The 3dδ level of NeF¹⁸⁺ at R = 2 bohr

An electron in ℝ³ has H = −½Δ − 10/r_A − 9/r_B in atomic units, with A and B fixed 2 apart. In ξ = (r_A+r_B)/2 and η = (r_B−r_A)/2, 3dδ has axial angular momentum m = 2, no node in ξ and no node in η. We enclose the 3dδ eigenvalue E.

Bounds are rounded outwards (lower ones down, upper ones up). Gaps and percentages come from the printed numbers, unless stated otherwise.

At R = 0 the level is the 3d state of charge 19, at −361/18. At large R, 3dδ becomes A's n = 3 parabolic state with n₁ = 0, n₂ = 0, at −50/9.

With E = −(1/2)p², 2r_Ar_B(H−E) splits into
X = −∂(ξ²−1)∂ + 4/(ξ²−1) + p²(ξ²−1) − 38ξ on ξ > 1 and Y = −∂(1−η²)∂ + 4/(1−η²) + p²(1−η²) − 2η on |η| < 1.
Let α be X's lowest eigenvalue, and β Y's lowest. Both grow with p, and they cancel at the p of 3dδ. So any p and λ with α ≥ λ ≥ −β prove E ≥ −(1/2)p², and the reverse inequalities prove the reverse.

For a lower bound take p = 4.5 and λ = −21.5, and put ν = 38/2p = 38/9 and x = 9(ξ−1). Expand in Laguerre functions, f = x e^(−x/2) Σ cₖLₖ⁽²⁾(x), whose squared norms go as the binomials C(k+2,2). X is the diagonal 18(k+3/2) − ν(ν−1) − 38, plus D†D with D = x d/dx + x/2 − 29/9, minus 18/(x+18). D†D is a sum of squares that link neighbouring k. The last term is −1 plus more squares, since f²x/(x+18) is the minimum of (f−d)² + xd²/18 over a second series d with coefficients dₖ. Dropping the squares that reach k ≥ 2 can only lower X + 21.5. It leaves a diagonal tail ≥ 31.8 and this form, exact in the proof and rounded here:
−4.105c₀² + 41.69c₁² + (2.222c₀ + 3c₁)² + (c₀ − d₀)² + 3(c₁ − d₁)² + 0.1667(d₀ − d₁)².
Gaussian elimination, here and below on the exact form, gives the pivots 1.17 (d₀), 0.976 (c₀), 3.12 (d₁), 6.84 (c₁). Each negative one counts an eigenvalue under λ, and with no negative pivot, α ≥ −21.5.

On series Σ (2l+1)uₗPₗ⁽²⁾(η) of associated Legendre functions, Y − 21.5 has the form Σ C(l+2,4)[(2l+1)(l²+l−23.5)uₗ² + 2(l+3)(uₗ−uₗ₊₁)² + 20.25(l+3)(l+4)(uₗ−uₗ₊₂)²/(2l+3)]. Dropping the squares that reach l ≥ 8 leaves a tail ≥ 48.5 and this symmetric 6×6 band matrix:
l | diagonal | to l+1 | to l+2 | pivot
2 | 9.286 | −10 | −86.79 | 9.29
3 | 140 | −60 | −472.5 | 129
4 | 1431 | −210 | −1546 | 437
5 | 7670 | −560 | −3925 | 4583
6 | 20201 | −1260 | – | 12376
7 | 66610 | – | – | 61907
With no negative pivot, β ≥ 21.5 and E ≥ −(1/2)(4.5)² ≥ −10.13.

For an upper bound keep every square, but set the coefficients with k ≥ 2 or l ≥ 8 to zero, which can only raise α and β. At p = 4.45, λ = −21.5 and ν = 380/89, X + 21.5 gives
−4.760c₀² + 39.12c₁² + (2.270c₀ + 3c₁)² + 3(1.270c₁)² + (c₀ − d₀)² + 3(c₁ − d₁)² + 0.1685(d₀ − d₁)² + 0.6742d₁²,
which is about −4.9 at (d₀, c₀, d₁, c₁) = (4, 6, 0, −1), so α < −21.5. Y − 21.5 gives Σ C(l+2,4)[(2l+1)(l²+l−23.5)uₗ² + 2(l+3)(uₗ−uₗ₊₁)² + 19.8025(l+3)(l+4)(uₗ−uₗ₊₂)²/(2l+3)], which is about −14736 at (u₂, u₃, u₄, u₅, u₆, u₇) = (200, 31, 15, 2, 1, 0). So β < 21.5 and E < −9.90.

Keeping N Laguerre and L Legendre terms, and tuning p, gives these bounds on E. The spreads are the distances between the two bounds on α, and on β, at the true p.
N | L | α spread | β spread | lower | upper | gap/(−E) | time
0 | 0 | – | – | −22.5 | none | – | 6 ms
2 | 2 | 0.07 | 17 | −20.2 | −9.6 | 106% | 10 ms
2 | 4 | 0.07 | 4 | −11.7 | −9.9 | 18% | 8 ms
2 | 6 | 0.07 | 0.03 | −10.034 | −10.002 | 0.32% | 10 ms
3 | 8 | 2×10⁻⁵ | 0.0002 | −10.006611 | −10.006559 | 0.00052% | 8 ms
4 | 10 | 4×10⁻⁸ | 3×10⁻⁷ | −10.00656244 | −10.00656232 | 1.2×10⁻⁶% | 7 ms
The first row, with no squares, solves 6p + 19/p − 361/p² = 35. With long cuts but one whole group of squares omitted, the bound is −20.2 without p²(1−η²) (102% too low), −11.1 without D†D (11% too low), −10.46 without 2(1−η) (4.5% too low) and −10.054 without the differences of the dₖ (0.47% too low).

Uncertified, the eigenfunctions of X and Y for 3dδ have ⟨ξ⟩ = 1.426, ⟨ξ²⟩ = 2.092, ⟨η⟩ = 0.366 and ⟨η²⟩ = 0.315. So ⟨1/r_A⟩ = (1.426 + 0.366)/(2.092 − 0.315) = 1.01, ⟨1/r_B⟩ = (1.426 − 0.366)/(2.092 − 0.315) = 0.597. Their unrounded values give ⟨−½Δ⟩ = 5.46 and, by the virial theorem, dE/dR = 2.3.

Going through the united atom's n = 3 shell, cuts that reach a gap of 0.01% before rounding give:
level | ξ, η nodes | p | N | L | E
3sσ | 2, 0 | 4.2 | 5 | 8 | [−8.7013, −8.7010]
3pσ | 1, 1 | 5.4 | 4 | 9 | [−14.418, −14.416]
3pπ | 1, 0 | 4.3 | 4 | 8 | [−9.2130, −9.2128]
3dσ | 0, 2 | 6.0 | 3 | 11 | [−17.906, −17.905]
3dπ | 0, 1 | 5.5 | 3 | 9 | [−15.107, −15.105]
3dδ | 0, 0 | 4.5 | 3 | 7 | [−10.007, −10.006]
This proves 3dσ < 3dπ < 3pσ < 3dδ < 3pπ < 3sσ.